Weighted clusters for the spin-1/2 XXZ model on the triangle-decorated face-centred cubic lattice, J = (−1, −0.4), Δ = −4

Spins 1/2 sit on the infinite face-centred cubic lattice with an extra site joined to both ends of every bond. Its 3D cell has seven sites (A, B1 to B6), and A(1,0,0) is A shifted by (1,0,0) cells. Each cell's 18 bonds form two symmetry classes:
class 1, J₁ = −1: A–A(1,0,0), A–A(0,1,0), A–A(0,0,1), A–A(1,−1,0), A–A(1,0,1), A–A(0,1,1) (original bonds, making a connected net)
class 2, J₂ = −0.4: A–B1, A–B1(0,−1,−1), A–B2, A–B2(0,−1,0), A–B3, A–B3(−1,0,−1), A–B4, A–B4(−1,1,0), A–B5, A–B5(0,0,1), A–B6, A–B6(1,0,0) (making a connected net)
H = Σ J (SˣᵢSˣⱼ + SʸᵢSʸⱼ + Δ SᶻᵢSᶻⱼ) counts each bond once, with Δ = −4 and ħ = 1. Bound the ground-state energy per site, e.

Bounds are rounded outwards (lower ones down, upper ones up). Unless stated otherwise, gaps and percentages come from the printed numbers.

Let t₁, t₂ be the means of ⟨SˣSˣ + SʸSʸ⟩ over each class and z₁, z₂ those of ⟨SᶻSᶻ⟩ over each class. Then e = −(6/7)t₁ − (24/35)t₂ + (24/7)z₁ + (96/35)z₂. One bond splits by its total Sᶻ, with levels −1.5, −0.5, 1 in class 1; −0.6, −0.2, 0.4 in class 2. Term by term, e ≥ −(6/7) × 1.5 − (12/7) × 0.6 > −2.3143.

Any state bounds e from above. These repeat a unit along the given cell vectors, perhaps with commuting or disjoint gates on top, so that interval arithmetic can evaluate them on the infinite lattice.
optimized unit | repeated by | e ≤
14 unentangled spins | (1,0,0) (1,−1,1) (0,1,1) | −0.5323
14 spins with 36 commuting gates exp(−iθSᶻSᶻ), one a bond, in local axes | (1,0,0) (1,−1,1) (0,1,1) | −0.5519
one 16-site and twelve 1-site clusters | (1,1,1) (1,−1,1) (1,−1,−1) | −0.5379
one 16-site and twelve 1-site clusters joined by one 4-site gate | (1,1,1) (1,−1,1) (1,−1,−1) | −0.5408

For Anderson's cluster bound, spread one cell's total couplings, −6 for t₁, −4.8 for t₂, 24 for z₁ and 19.2 for z₂, over the matching terms in a cluster, to make an operator W. Averaged over its symmetry copies, ⟨W⟩ = 7e in the ground state, so e ≥ λ/7 for its lowest eigenvalue λ. The weights can be tuned, and other terms added with weights that cancel over equivalent places, since neither changes that average. These are six of 50 clusters tried with tuned weights, each the best trade-off of bound and simplicity in its size range, except III, picked as a weaker contrast:
I, a class-1 triangle with two of its 55 neighbours: A, A(1,0,0), A(0,0,−1), A(0,1,0), B5
II, a class-1 triangle with four of its 55 neighbours: A, A(1,0,0), A(0,0,−1), A(0,1,0), B2, B1(0,0,−1), B4(0,1,0)
III, a class-1 square with four of its 70 neighbours: A, A(1,0,0), A(1,1,1), A(0,1,1), B1, B1(1,0,0), B6(1,0,0), B6(1,1,1)
IV, a class-2 bond with seven of its 23 neighbours: A, B1, A(0,1,1), B6, B6(1,0,0), A(0,1,0), A(0,0,1), A(−1,1,0), A(1,0,1)
V, a class-2 bond with ten of its 23 neighbours: A, B1, A(0,1,1), B1(0,−1,−1), B6, B6(1,0,0), A(1,0,0), A(−1,0,0), A(0,1,0), A(0,0,1), A(−1,1,0), A(1,0,1)
VI, a class-2 bond with eleven of its 23 neighbours: A, B1, A(0,1,1), B1(0,−1,−1), A(0,−1,−1), A(1,0,0), A(−1,0,0), A(0,1,0), A(0,0,1), A(−1,1,0), A(1,0,1), B6, B6(1,0,0)

The table has certified lower bounds on e, with the number of free weights in brackets. The gap is from a row's best bound to the best trial state's energy, relative to that energy's magnitude, 0.5519.
cluster | sites | bonds by class | equal weights | tuned weights | added pair terms | added four-site terms | gap | seconds
I | 5 | 6+2 | −1.0938 | −0.8831 (4) | none free | −0.8587 (7) | 56% | 0.1
II | 7 | 6+6 | −0.8419 | −0.7709 (4) | none free | −0.7656 (15) | 39% | 0.3
III | 8 | 4+8 | −1.0101 | none free | none free | none free | 83% | 0.2
IV | 9 | 11+4 | −1.1172 | −0.7417 (10) | −0.7344 (12) | −0.7230 (63) | 31% | 1
V | 12 | 17+7 | −1.0899 | −0.6774 (18) | −0.6690 (36) | not run | 21% | 6
VI | 13 | 18+8 | −1.0401 | −0.6608 (22) | −0.6579 (50) | not run | 19% | 15
On VI, tuned weights close 78% of the gap from −1.0401 and added pair terms 0.59%. The 7 sites of II beat the 8 of III by 0.2445.

Number the sites of IV from 1 to 9. Each row's terms share its weight evenly.
for | terms | equal weight | mean in a ground state of that W | tuned weight
t₁ | 1–3 | −6/11 | 0.014 | 0.182
t₁ | 1–6, 1–7, 1–8, 1–9 | −24/11 | 0.032 | −5.341
t₁ | 3–6, 3–7, 3–8, 3–9 | −24/11 | 0.063 | −1.789
t₁ | 6–8, 7–9 | −12/11 | 0.005 | 0.948
t₂ | 1–2 | −1.2 | 0.059 | −1.446
t₂ | 1–4, 1–5 | −2.4 | 0.072 | −3.653
t₂ | 2–3 | −1.2 | 0.105 | 0.299
z₁ | 1–3 | 24/11 | 0.228 | 11.499
z₁ | 1–6, 1–7, 1–8, 1–9 | 96/11 | −0.239 | 7.913
z₁ | 3–6, 3–7, 3–8, 3–9 | 96/11 | −0.238 | 2.198
z₁ | 6–8, 7–9 | 48/11 | 0.245 | 2.39
z₂ | 1–2 | 4.8 | −0.237 | 8.947
z₂ | 1–4, 1–5 | 9.6 | −0.243 | 2.528
z₂ | 2–3 | 4.8 | −0.240 | 7.725
Equal weights let z₁ be −0.239 on 1–6 but 0.245 on the equivalent 6–8. Tuning gives these two terms the weights 2.0 and 1.2, and both means become −0.049 in a mixture of the tuned W's lowest states. For total Sᶻ = 1/2, 3/2, 5/2, 7/2, 9/2, W's lowest levels are −5.1915, −5.1914, −5.1912, −4.9513, 10.8000. With these rounded weights, interval Cholesky factorization proves W ≥ −5.1916, so e ≥ −0.7417.

That optimum still tells apart operators that the lattice makes equivalent. Added terms equalize the sets (a) and (b) in turn.
set | added terms | mean just before its turn | weight
(a) | SˣSˣ + SʸSʸ on 2–6, 2–7, 2–8, 2–9 | 0.123 | −1.25
(a) | SˣSˣ + SʸSʸ on 4–7, 4–8, 5–6, 5–9 | 0.188 | 1.25
(b) | Sᶻ₂Sᶻ₆, Sᶻ₂Sᶻ₇, Sᶻ₂Sᶻ₈, Sᶻ₂Sᶻ₉ | 0.054 | 0.5
(b) | Sᶻ₅Sᶻ₆, Sᶻ₄Sᶻ₇, Sᶻ₄Sᶻ₈, Sᶻ₅Sᶻ₉ | 0.043 | −0.5
The 14 earlier weights are now 0.04, −5.65, −1.21, 0.82, −0.82, −4.41, 0.43, 11.5, 7.64, 2.51, 2.35, 9.77, 1.69, 7.74. With this rounding, W ≥ −5.1422, so e ≥ −0.7346, a gain of 0.0071. With unrounded weights, the two steps bring 95% and 5% of the gain. The table's −0.7344 comes from a separate certificate, with the weights tuned to seven decimals.

The best lower bound is the table's entry for VI with added pair terms, whose certificate isn't printed. So −0.6579 ≤ e ≤ −0.5519, which is 0.0196 to 0.1256 below the unentangled state's −0.5323.
uncertified mean | optimum of cluster VI | best trial state | difference × coefficient in e
t₁ | 0.1420 | 0.0654 | 0.0657
t₂ | 0.1881 | 0.0882 | 0.0685
z₁ | −0.0511 | −0.0665 | −0.0528
z₂ | −0.0845 | −0.0757 | 0.0241
The last column adds up to 0.1055, which differs from cluster VI's gap of 0.1060 owing to rounding.

Retuning cluster V, without added terms, at other values of Δ gives these bounds, beside its uncertified means:
Δ | e ≥ | t₁ | t₂ | z₁ | z₂
−7 | −1.0100 | 0.12 | 0.14 | −0.06 | −0.09
−6 | −0.8954 | 0.13 | 0.15 | −0.06 | −0.09
−5 | −0.7840 | 0.14 | 0.17 | −0.06 | −0.09
−3 | −0.5791 | 0.18 | 0.21 | −0.04 | −0.08
−2 | −0.4998 | 0.23 | 0.26 | −0.03 | −0.05
0 | −0.4212 | 0.27 | 0.28 | −0.02 | −0.03
Used as a trial state at another Δ, the original ground state has energy e + (−(6/7)z₁ − (24/35)z₂)(Δ + 4), which can't be below that row's bound. Since e ≤ −0.5519, Δ = 0 gives (6/7)z₁ + (24/35)z₂ ≤ (−0.4212 + 0.5519)/(−4) ≤ −0.032 and Δ = −7 gives (6/7)z₁ + (24/35)z₂ ≥ (−1.0100 + 0.5519)/3 ≥ −0.153.